Matching powers in a factorization for a four-term power-law potential in two dimensions

(a) A particle in two dimensions has H = −∇² + V with V = 9r²/4 + 6r − 14/r + 9/r² (ħ²/2m = 1). E₀ is its lowest energy. Choose the factorization so as to cancel as much of V as possible. Does it give E₀ exactly?
(b) A particle in two dimensions has H = −∇² + V with V = 9r²/4 + 6r − 26/r + 27/r² (ħ²/2m = 1). E₀ is its lowest energy with angular momentum ℓ = 3. The rest is as in (a).

Bounds are rounded outwards (lower ones down, upper ones up). Percentages come from the rounded numbers as printed.

(a) The ground state has no node, so work among radial states. Here ∇²ψ = ψ″ + ψ′/r, with weight r.

For real W(r), integrating ‖ψ′ + Wψ‖² by parts gives H = A†A + U, with A = d/dr + W and U = V + div W − W², where div W = W′ + W/r (it is enough to treat ψ that vanish near r = 0). As A†A ≥ 0, E₀ ≥ inf U, and a number lies under U if the difference can be written with no negative term. Take W = ar + b + k/r, and cancel the coefficients in U of
  r²: 9/4 − a² = 0, take a = 3/2
  r: 6 − 2ab = 6 − 3b = 0, so b = 2
  1/r²: 9 − k² = 0, take k = −3

With W = 3r/2 + 2 − 3/r,
  div W = 3 + 2/r and W² = 9r²/4 + 6r − 5 − 12/r + 9/r²
  U = 8
is constant. A annihilates χ = exp(−∫W), and χ = r³ e^(−3r²/4 − 2r) has finite energy. So E₀ = 8 exactly.

For comparison: take ψ = φ = r^(9/2) e^(−5r), so that ψ′/φ = 9/(2r) − 5. Averaging over the normalized φ², ⟨rⁿ⁺¹⟩/⟨rⁿ⟩ = (n + 11)/10, so ⟨1/r²⟩ = 10/9, ⟨1/r⟩ = 1, ⟨r⟩ = 11/10 and ⟨r²⟩ = 33/25. Then
  kinetic = ⟨25 − 45/r + 81/(4r²)⟩ = 25 − 45 + 45/2 = 5/2
  potential = ⟨9r²/4 + 6r − 14/r + 9/r²⟩ = 297/100 + 33/5 − 14 + 10 = 557/100
and E₀ ≤ 5/2 + 557/100 = 807/100 = 8.07. That is too high by 1.3% of the zero-point energy (5.29).

(b) Writing ψ = r³e^(3iθ)f(r) makes f a radial function in 8 dimensions, with ∇²f = f″ + 7f′/r and weight r⁷.

For real W(r), integrating ‖f′ + Wf‖² by parts gives H = A†A + U, with A = d/dr + W and U = V + div W − W², where div W = W′ + 7W/r (it is enough to treat f that vanish near r = 0). Take W = ar + b + k/r, and cancel the coefficients in U of
  r²: 9/4 − a² = 0, take a = 3/2
  r: 6 − 2ab = 6 − 3b = 0, so b = 2
  1/r²: −k² + 6k + 27 = 0, take k = −3

With W = 3r/2 + 2 − 3/r,
  div W = 12 + 14/r − 18/r² and W² = 9r²/4 + 6r − 5 − 12/r + 9/r²
  U = 17
is constant. A annihilates χ = exp(−∫W), and χ = r³ e^(−3r²/4 − 2r) has finite energy. So E₀ = 17 exactly.

For comparison: take f = φ = r^(11/2) e^(−6r), so that f′/φ = 11/(2r) − 6. Averaging over the normalized φ², ⟨rⁿ⁺¹⟩/⟨rⁿ⟩ = (n + 19)/12, so ⟨1/r²⟩ = 8/17, ⟨1/r⟩ = 2/3, ⟨r⟩ = 19/12 and ⟨r²⟩ = 95/36. Then
  kinetic = ⟨36 − 66/r + 121/(4r²)⟩ = 36 − 44 + 242/17 = 106/17
  potential = ⟨9r²/4 + 6r − 26/r + 27/r²⟩ = 95/16 + 19/2 − 52/3 + 216/17 = 8821/816
and E₀ ≤ 106/17 + 8821/816 = 13909/816 < 17.046. That is too high by 0.48% of the height above the bottom of the well (9.51).